Quantum bond vibrations in a C₂₂H₁₆ skeleton with two six-membered rings and two eight-membered rings

In a Su–Schrieffer–Heeger model without Coulomb terms, 22 π electrons in all, each of spin ½, move on 22 carbon atoms, bonded along 1–2–3–4–5–6–7–8–9–10–11–12–1, 3–10, 6–16–15–14–13–7, 14–22–21–20–19–18–17–15. The one-electron matrix h has −t on each of the 25 bonds, and each t is the coordinate of its own untruncated oscillator, with the potential (t − 1)²/κ and the quantum ω. In units of an unstrained bond's hopping, κ = 0.8 and ω = 0.05. Enclose the ground energy E, counted from the free oscillators' zero-point energy.

Bounds are rounded outwards (lower ones down, upper ones up), and both terms of a bond's energy are rounded so as to lower it. The tables' gaps come from the printed numbers.

At t = 1, det(x + h) = (x¹¹ − 5x¹⁰ + 32x⁸ − 27x⁷ − 71x⁶ + 77x⁵ + 64x⁴ − 70x³ − 20x² + 17x − 1)(x¹¹ + 5x¹⁰ − 32x⁸ − 27x⁷ + 71x⁶ + 77x⁵ − 64x⁴ − 70x³ + 20x² + 17x + 1). The occupied Hückel levels are −2.416, −2.227, −1.898, −1.615, −1.546, −1.462, −1.285, −1.047, −0.732, −0.420, −0.065, which give −29.426. A Lewis structure that doubles 1–12, 2–3, 4–5, 6–16, 7–13, 8–9, 10–11, 14–22, 15–17, 18–19, 20–21, at t = 1.8, gives E ≤ −11·2.8 = −30.8.

At any geometry the electrons' energy is at least −tr|X|, with X = h − μ, and tr|X| ≤ tr(A + XA⁻¹X)/2 for every matrix A > 0. That is quadratic in the t's, so H lies above a set of softened harmonic oscillators. For μ = 0 and a diagonal A, each atom adds −A/2. A bond gains −ct², with c the mean of 1/A on its two atoms, and its ground energy is −c/(1 − κc) + (ω/2)(√(1 − κc) − 1).
A = 2.3, as in McClelland's bound, gives E ≥ −22·1.15 − 25(0.6667 + 0.0049) = −42.09. Better, take A = 2.2 on the 16 atoms with two bonds and 2.6 on the six atoms with three bonds:
ten bonds of type 2–2: c = 5/11, 1 − κc = 7/11, energy −0.7143 − 0.0051
twelve bonds of type 2–3: c = 60/143, 1 − κc = 95/143, energy −0.6316 − 0.0047
three bonds of type 3–3: c = 5/13, 1 − κc = 9/13, energy −0.5556 − 0.0042
So E ≥ −(16·2.2 + 6·2.6)/2 − 10·0.7194 − 12·0.6363 − 3·0.5598 = −41.909.

From above, relaxing the bonds to t = 1 + κp, with p the bond order, moves the levels to −3.50, −3.26, −2.79, −2.39, −2.28, −2.20, −1.84, −1.56, −1.19, −0.88, −0.43, at an elastic cost of 7.668. From the unrounded levels, that determinant gives E ≤ −36.952, and mixing in states with one phonon and one electron–hole pair gives E ≤ −36.996 (40 ms). The unrounded levels' HOMO–LUMO gap goes from 0.130 to 0.865. The tables give upper minus lower bound relative to the upper bound's gain over Hückel, here 7.570. The choice A = |X|, with μ at the Fermi level, makes the inequality exact at one geometry. At the relaxed one its diagonal is 2.02, 1.98, 2.26, 1.93, 1.94, 2.23, 2.23, 1.94, 1.93, 2.26, 1.98, 2.02, 1.93, 2.23, 2.23, 1.93, 1.90, 1.95, 1.93, 1.93, 1.95, 1.90. The first two rows are worked above, and each later bound is a separate certificate with a full matrix A.
A | E ≥ | gap
a number | −42.09 | 67%
by number of bonds | −41.909 | 65%
|X| with every t ≈ 1.47 | no bound: the oscillators are unstable | undefined
|X| at the relaxed geometry | −37.173 | 2.3%
optimized (20 ms) | −37.171 | 2.3%

At the relaxed geometry the comparison potential touches the true one and is convex, so for classical nuclei that geometry is the global minimum (to 10⁻⁶ in energy). The optimized A leaves frequencies of 0.33 to 0.83 times ω. Against the determinant it loses 0.219, 1.2% of that in the potential's minimum and 98.8% in zero-point energy, while the phonon admixture gains 0.044. Uncertified:
bonds | Hückel p | relaxed t | mean t in the lower bound
1–2, 11–12 | 0.64 | 1.52 | 1.52
1–12 | 0.67 | 1.54 | 1.53
2–3, 10–11 | 0.64 | 1.52 | 1.51
3–4, 9–10 | 0.40 | 1.26 | 1.27
3–10 | 0.55 | 1.46 | 1.46
4–5, 8–9 | 0.83 | 1.71 | 1.69
5–6, 7–8 | 0.41 | 1.27 | 1.28
6–7 | 0.56 | 1.48 | 1.46
6–16, 7–13 | 0.59 | 1.50 | 1.50
13–14, 15–16 | 0.64 | 1.53 | 1.52
14–15 | 0.54 | 1.46 | 1.44
14–22, 15–17 | 0.38 | 1.25 | 1.27
17–18, 21–22 | 0.82 | 1.71 | 1.69
18–19, 20–21 | 0.45 | 1.27 | 1.30
19–20 | 0.79 | 1.70 | 1.68

one change | range of relaxed t | E ≥, relaxed A | E ≥, optimized A | E ≤ | gap
ω = 0.03 | as above | −37.085 | −37.084 | −36.979 | 1.4%
ω = 0.3 | as above | −38.274 | −38.188 | −37.184 | 13%
ω = 0.5 | as above | −39.155 | −38.933 | −37.307 | 21%
ω = 1 | as above | −41.357 | −40.626 | −37.553 | 38%
κ = 0.1 | 1.04 to 1.08 | −30.405 | −30.403 | −30.358 | 4.8%
κ = 0.2 | 1.07 to 1.17 | −31.372 | −31.369 | −31.294 | 4.0%
κ = 0.3 | 1.11 to 1.26 | −32.336 | −32.332 | −32.234 | 3.5%
κ = 1.2 | 1.34 to 2.09 | −41.086 | −41.084 | −40.869 | 1.9%
κ = 1.5 | 1.40 to 2.38 | −44.046 | −44.043 | −43.803 | 1.7%